Temple and Lehmann bounds for a Coulomb potential with a Gaussian core in the d wave

In the continuum in three dimensions, H = −½∇² + V(r) in atomic units, with V(r) = −1/r + 0.5e^(−0.25r²). Bound the lowest level E with ℓ = 2, using N-term polynomials in r times r³ e^(−0.3r) or in r² times r³ e^(−0.015r²) as reduced radial functions. Errors are relative to the binding energy.

Bounds are rounded outwards (lower ones down, upper ones up), and Temple's parameter ρ is rounded down. Errors and the gap come from the printed numbers.

Temple's bound, E ≥ ⟨H⟩ − σ²/(ρ − ⟨H⟩) with σ² = ⟨H²⟩ − ⟨H⟩², follows from (H − E)(H − ρ) ≥ 0. It needs a ρ above ⟨H⟩ and no higher than the rest of this sector's spectrum. Interval arithmetic shows V ≥ −1/r. That Coulomb potential, a constant plus ½[−b/r] with b = 2, adds ½[−b²/(2n + 6)²] to that constant for n nodes. It therefore has its second level at ½[−(2/8)²] ≈ −0.03125, so take ρ = −0.03125. For reference, node counting gives −0.05478469 < E < −0.05478468. The tables give the N-term Ritz upper bound, that state's variance and Temple bound, and Lehmann's lower bound. Brackets give errors from the middle of the node count's interval.

For u = r³ e^(−0.3r), Hu/u = −0.1/r − 0.045 + 0.5e^(−0.25r²). ⟨1/r⟩ = 0.1 and ⟨e^(−0.25r²)⟩ ≈ 0.00111573, so ⟨H⟩ ≈ −0.0544421. The square is 0.01/r² + 0.009/r + 0.002025 − 0.1e^(−0.25r²)/r − 0.045e^(−0.25r²) + 0.25e^(−0.5r²), so ⟨H²⟩ ≈ 0.000120000 + 0.000900000 + 0.002025000 − 0.000039814 − 0.000050208 + 0.000042915 ≈ 0.002997893 and σ² ≈ 0.00003395. Temple subtracts 0.00003395/0.02319 ≈ 0.001464.
With u normalized and ru added, the matrices of 1, H and H² are S ≈ [[1, 11.6667], [11.6667, 155.556]], H ≈ [[−0.0544421, −0.623281], [−0.623281, −7.66092]] and G ≈ [[0.00299789, 0.0336268], [0.0336268, 0.400065]]. From the unrounded entries, Ritz's equation is λ² + 0.08159048λ + 0.001470758 ≈ 0. Lehmann's bound, the best Temple bound in the span, is the root below ρ of det(G − ρH − λ(H − ρS)), here λ² − 0.01783236λ − 0.004073045 ≈ 0.
N | Ritz | its σ² | its Temple bound | Lehmann
1 | −0.05444 (0.63%) | 0.0000339 | −0.0560 (2.2%) | −0.0560 (2.2%)
2 | −0.054705 (0.15%) | 0.0000475 | −0.0568 (3.7%) | −0.05553 (1.4%)
3 | −0.054716 (0.13%) | 0.0000394 | −0.0564 (2.9%) | −0.05550 (1.3%)
4 | −0.054742 (0.078%) | 0.0000253 | −0.0559 (2.0%) | −0.05508 (0.54%)
6 | −0.054773 (0.021%) | 7.03×10⁻⁶ | −0.05508 (0.54%) | −0.05493 (0.27%)
8 | −0.0547823 (0.0044%) | 2.45×10⁻⁶ | −0.05489 (0.19%) | −0.054873 (0.16%)
At N = 8 (1.4 s), the Ritz state's innermost 1% of probability carries 72% of σ², and its outermost 1% carries 1%. The node count's ρ = −0.0309 would take Lehmann's bound to −0.054840 (0.10%).

For u = r³ e^(−0.015r²), Hu/u = −1/r + 0.105 − 0.00045r² + 0.5e^(−0.25r²). ⟨1/r⟩ = 8√3/(75√π) ≈ 0.104235, ⟨r²⟩ = 350/3 ≈ 116.667 and ⟨e^(−0.25r²)⟩ = 27√21/307328 ≈ 0.000402598, so ⟨H⟩ ≈ −0.0515339. The square is 1/r² − 0.21/r + 0.011025 + 0.0009r − 0.0000945r² + 0.0000002025r⁴ − e^(−0.25r²)/r + 0.105e^(−0.25r²) − 0.00045r²e^(−0.25r²) + 0.25e^(−0.5r²), so ⟨H²⟩ ≈ 0.01200000 − 0.02188939 + 0.01102500 + 0.00938117 − 0.01102500 + 0.00354375 − 0.00012820 + 0.00004227 − 0.00000226 + 0.00001079 ≈ 0.0029581 and σ² ≈ 0.0003024. Temple subtracts 0.0003024/0.02028 ≈ 0.01491.
Adding r²u gives S ≈ [[1, 116.667], [116.667, 17500]], H ≈ [[−0.0515339, −6.046], [−6.046, −762.679]] and G ≈ [[0.00295812, 0.341237], [0.341237, 42.9055]]. From the unrounded entries, Ritz's equation is λ² + 0.0652598λ + 0.000707055 ≈ 0. Lehmann's is λ² + 0.0386030λ − 0.00181242 ≈ 0.
N | Ritz | its σ² | its Temple bound | Lehmann
1 | −0.0515 (6.0%) | 0.000302 | −0.0665 (21%) | −0.0665 (21%)
2 | −0.0515 (6.0%) | 0.000299 | −0.0663 (21%) | −0.0661 (21%)
3 | −0.05410 (1.2%) | 0.000132 | −0.0599 (9.3%) | −0.0585 (6.8%)
4 | −0.05413 (1.2%) | 0.000126 | −0.0597 (9.0%) | −0.0585 (6.8%)
6 | −0.05461 (0.32%) | 0.0000554 | −0.0570 (4.0%) | −0.0564 (2.9%)
8 | −0.054731 (0.098%) | 0.0000242 | −0.05577 (1.8%) | −0.05554 (1.4%)
At N = 8 (60 ms), the Ritz state's innermost 1% of probability carries 40% of σ², and its outermost 1% carries 6%.

With ρ = −0.03125, the tables give at best −0.054873 ≤ E ≤ −0.0547823, a gap of 0.17%.